Certifying the spin gap of an open sawtooth chain of 5 triangles in the Hubbard model

The 11 sites have one orbital each, and the 15 bonds are 1–2–3–4–5–6, 1–7, 2–7, 2–8, 3–8, 3–9, 4–9, 4–10, 5–10, 5–11 and 6–11. The Hamiltonian is H = −Σ tᵢⱼhᵢⱼ + U Σ nᵢ↑nᵢ↓, where hᵢⱼ = Σσ (c†ᵢσ cⱼσ + h.c.) hops along a bond. The hopping tᵢⱼ is −0.5 on 1–7 and 6–11, and −1 on the other bonds, with U = 2.

For six electrons in this finite lattice model, E(S) is the lowest energy with total spin S. Which spin lies lowest, and by how much?

Bounds are rounded outwards (lower ones down, upper ones up). Gaps and ratios come from the rounded numbers.

The one-electron levels are −1.921, −1.688, −1.424, −1.276, −0.500 (twice), 0.113, 0.560, 1.373, 2.285 and 2.979, so six free electrons close a shell below a gap of 0.148. Site by site, the frontier orbitals are (0.17, −0.32, −0.35, 0.35, 0.32, −0.17, 0.17, 0.47, 0, −0.47, −0.17) at −1.424 and (0.07, −0.13, −0.38, −0.38, −0.13, 0.07, 0.07, 0.40, 0.59, 0.40, 0.07) at −1.276.

S | multiplets | free electrons | E(S) ≤ (Lanczos vector)
0 | 9,075 | −10.07 | −8.3977
1 | 13,068 | −9.92 | −8.4377
2 | 4,620 | −8.73 | −7.8979
3 | 462 | −7.31 | −7.3095

The trial states suggest Δ = E(0) − E(1) ≈ 0.0400, but a positive lower bound on Δ needs a lower bound on E(0) above −8.4377. We minimize ⟨H⟩ over moments for which ⟨A†B⟩ is a positive semidefinite matrix, and verify the dual solution in interval arithmetic. The sector enters as ⟨A†Z⟩ = 0 for Z = Σnᵢ − 6 and the total Sᶻ − S and S⁺, which annihilate a multiplet's top state. Moments are averaged over the eight permutations of the sites that preserve H. Rung 0 draws A and B from 1, cᵢσ, nᵢ, nᵢ↑nᵢ↓, cᵢ↑cᵢ↓ and the spins Sᵢ, and each later rung adds a family, all together with adjoints, spin-rotated images and i ↔ j.

rung | added | moments | seconds | E(0) ≥ | E(1) ≥ | Δ ≥ | Δ ≤
0 | – | 152 and 273 | 0.2 | −10.0373 | −9.9184 | −1.5996 | 1.5207
1 | nᵢ↓cᵢ↑ on the 11 sites | 210 and 389 | 0.3 | −9.1282 | −8.7727 | −0.6905 | 0.3750
2 | Sᶻᵢcⱼ↑ + S⁻ᵢcⱼ↓ on the 15 bonds | 504 and 1012 | 2.0 | −8.6006 | −8.5201 | −0.1629 | 0.1224
3 | Sᶻᵢcₖ↑ + S⁻ᵢcₖ↓ on the 16 pairs i, k two bonds apart | 1014 and 2162 | 9.3 | −8.5252 | −8.4910 | −0.0875 | 0.0933
4 | nᵢcⱼ↑ on the 15 bonds | 1639 and 3472 | 29 | −8.4806 | −8.4637 | −0.0429 | 0.0660

No rung proves Δ > 0: the last leaves 0.0829 between the bounds on E(0), which is 2.1 times the expected gap. The differences of each rung's two lower bounds, −0.3555, −0.0805, −0.0342 and −0.0169 from rung 1 on, are only estimates, and rungs 1, 2, 3 and 4 have the sign opposite to the trial states'.

Fixing Sᶻ = 0 alone could never prove this order, since the triplet has such a component too. At rung 3 the bound with no condition on the spin is −8.5326, against −8.5252 for S = 0.

Some uncertified moments at rung 4, beside the symmetry-averaged trial states', are:

moment | S = 0, optimum | S = 0, trial | S = 1, optimum | S = 1, trial
⟨Sᶻ₁⟩ | 0.000 | 0.000 | 0.0003 | −0.004
⟨Sᶻ₂⟩ | 0.000 | 0.000 | 0.017 | 0.008
⟨Sᶻ₃⟩ | 0.000 | 0.000 | 0.169 | 0.182
⟨Sᶻ₈⟩ | 0.000 | 0.000 | 0.211 | 0.216
⟨Sᶻ₉⟩ | 0.000 | 0.000 | 0.206 | 0.206
⟨h₁₂⟩ | −0.967 | −0.984 | −0.996 | −1.016
⟨h₁₇⟩ | 0.530 | 0.545 | 0.546 | 0.566
⟨h₂₃⟩ | −0.844 | −0.867 | −0.843 | −0.843
⟨h₂₈⟩ | −0.709 | −0.693 | −0.753 | −0.767
⟨h₃₄⟩ | −0.782 | −0.806 | −0.629 | −0.593
⟨h₃₈⟩ | −0.575 | −0.596 | −0.482 | −0.461
⟨h₃₉⟩ | −0.569 | −0.514 | −0.632 | −0.634
electrons per orbital at −1.921 | 1.905 | 1.912 | 1.893 | 1.880
electrons per orbital at −1.688 | 1.863 | 1.893 | 1.891 | 1.911
electrons per orbital at −1.424 | 1.327 | 1.514 | 1.045 | 1.055
electrons per orbital at −1.276 | 0.745 | 0.511 | 1.011 | 1.010

For other values of U the first rungs give these lower bounds on Δ.

U | E(1) ≤ | E(0) ≤ | difference | rung 1 | rung 2 | rung 3
−8 | −22.180 | −27.162 | −4.982 | −5.868 | −5.628 | −5.556
−2 | −12.255 | −13.082 | −0.827 | −1.344 | −1.105 | −1.060
1 | −9.068 | −9.083 | −0.015 | −0.334 | −0.103 | −0.061
4 | −7.669 | −7.575 | 0.094 | −1.278 | −0.296 | −0.170
8 | −7.240 | −7.198 | 0.042 | −1.666 | −0.334 | −0.210
16 | −7.223 | −7.170 | 0.053 | −1.655 | −0.256 | −0.142